The third gap of the optical superlattice −cos 2x + 3 cos 6x

An atom on the infinite line has H = −d²/dx² + V with V = −cos 2x + 3 cos 6x, of period π, in recoil units. Bound the gap between bands 3 and 4.

Bounds are rounded outwards (lower ones down, upper ones up). Percentages, and bounds on the gap for this V, come from the printed numbers.

V is even, so by Floquet theory gap n lies between the levels aₙ and bₙ that grow out of cos nx and sin nx. Here they are a₃ and b₃, of antiperiod π. Subdividing the period proves V ≥ v = −3.52, against −4 from the amplitudes alone.

a₃ is the second level among cos x, cos 3x, cos 5x, …, where
V cos x = −0.5 cos x − 0.5 cos 3x + 1.5 cos 5x + 1.5 cos 7x
V cos 3x = −0.5 cos x + 1.5 cos 3x − 0.5 cos 5x + 1.5 cos 9x
V cos 5x = 1.5 cos x − 0.5 cos 3x − 0.5 cos 7x + 1.5 cos 11x
Twice the mean of f(H − E)g, for f and g up to cos 5x, is the matrix

  [0.5 − E, −0.5, 1.5]
  [−0.5, 10.5 − E, −0.5]
  [1.5, −0.5, 25 − E]

At E = 10.503 its pivots in Gaussian elimination (exact in sign) are −10.0, 0.0220 and −0.310. As two are negative, min–max gives a₃ < 10.503. On the omitted waves H − E ≥ q² + v − E, where q ≥ 7 is the wave number. So the Schur complement is at least the matrix minus Σ uuᵀ/(q² + v − E), with u each wave's column of couplings. For the lower bound take E = 10.468:

omitted | u | denominator
cos 7x | (1.5, 0, −0.5) | 49 − 3.52 − 10.468 = 35.012
cos 9x | (0, 1.5, 0) | 81 − 3.52 − 10.468 = 67.012
cos 11x | (0, 0, 1.5) | 121 − 3.52 − 10.468 = 107.012

The entries that change are
(1, 1): −9.968 − 2.25/35.012 ≈ −10.032264
(1, 3): 1.5 + 0.75/35.012 ≈ 1.521421
(2, 2): 0.032 − 2.25/67.012 ≈ −0.001576
(3, 3): 14.532 − 0.25/35.012 − 2.25/107.012 ≈ 14.503834

The pivots become −10.0, 0.0233 and 0.530. As only one is negative, a₃ ≥ 10.468.

b₃ is the second level among sin x, sin 3x, sin 5x, …, where
V sin x = 0.5 sin x − 0.5 sin 3x − 1.5 sin 5x + 1.5 sin 7x
V sin 3x = −0.5 sin x − 1.5 sin 3x − 0.5 sin 5x + 1.5 sin 9x
V sin 5x = −1.5 sin x − 0.5 sin 3x − 0.5 sin 7x + 1.5 sin 11x
Up to sin 5x the matrix is

  [1.5 − E, −0.5, −1.5]
  [−0.5, 7.5 − E, −0.5]
  [−1.5, −0.5, 25 − E]

At E = 7.534 its pivots are −6.03, 0.00743 and −1.15. As two are negative, b₃ < 7.534. For the lower bound take E = 7.501:

omitted | u | denominator
sin 7x | (1.5, 0, −0.5) | 49 − 3.52 − 7.501 = 37.979
sin 9x | (0, 1.5, 0) | 81 − 3.52 − 7.501 = 69.979
sin 11x | (0, 0, 1.5) | 121 − 3.52 − 7.501 = 109.979

The entries that change are
(1, 1): −6.001 − 2.25/37.979 ≈ −6.0602433
(1, 3): −1.5 + 0.75/37.979 ≈ −1.4802522
(2, 2): −0.001 − 2.25/69.979 ≈ −0.0331525
(3, 3): 17.499 − 0.25/37.979 − 2.25/109.979 ≈ 17.4719590

The pivots become −6.06, 0.00810 and 0.205. As only one is negative, b₃ ≥ 7.501.

So 2.934 ≤ a₃ − b₃ ≤ 3.002. With other numbers of waves in each sector:

waves | b₃ | a₃ | uncertainty/gap | time
2 | [7.499, 7.542] | [10.461, 10.525] | 3.6% | 2 ms
3 | [7.501, 7.534] | [10.468, 10.503] | 2.3% | 2 ms
4 | [7.501, 7.534] | [10.468, 10.503] | 2.3% | 2 ms
5 | [7.502719, 7.502740] | [10.470551, 10.470602] | 0.0024% | 2 ms
6 | [7.5027200, 7.5027246] | [10.4705530, 10.4705579] | 0.00032% | 2 ms

The gap therefore lies in [2.9678284, 2.9678379]. Against a₃ ≈ 10.47055, the upper bound from three waves, 10.50254, is 0.03199 too high and the lower one, 10.46883, is 0.00172 too low. Using the smallest denominator throughout would leave it 0.03231 too low. Aronszajn's projection of V − v on the same waves leaves it 0.00149 too low.

Perturbatively, a₃ − b₃ is about twice the amplitude for scattering from wave number −3 to 3. Keeping only forward steps:
−3 → −1 → 1 → 3: (−0.5)×(−0.5)×(−0.5)/(8×8) ≈ −0.00195
−3 → 3: 1.5
Twice their sum is about 3.00, which is 1.01 times the true value.

Changing one amplitude:

amplitude of cos 6x | a₃ − b₃
−3 | [−2.98, −2.97]
0 | [−0.00389, −0.00388]
1.5 | [1.48, 1.49]
3 | [2.96, 2.97]
6 | [5.92, 5.93]
9 | [8.87, 8.88]

The change of sign proves that gap 3 closes for some amplitude between 0 and 1.5.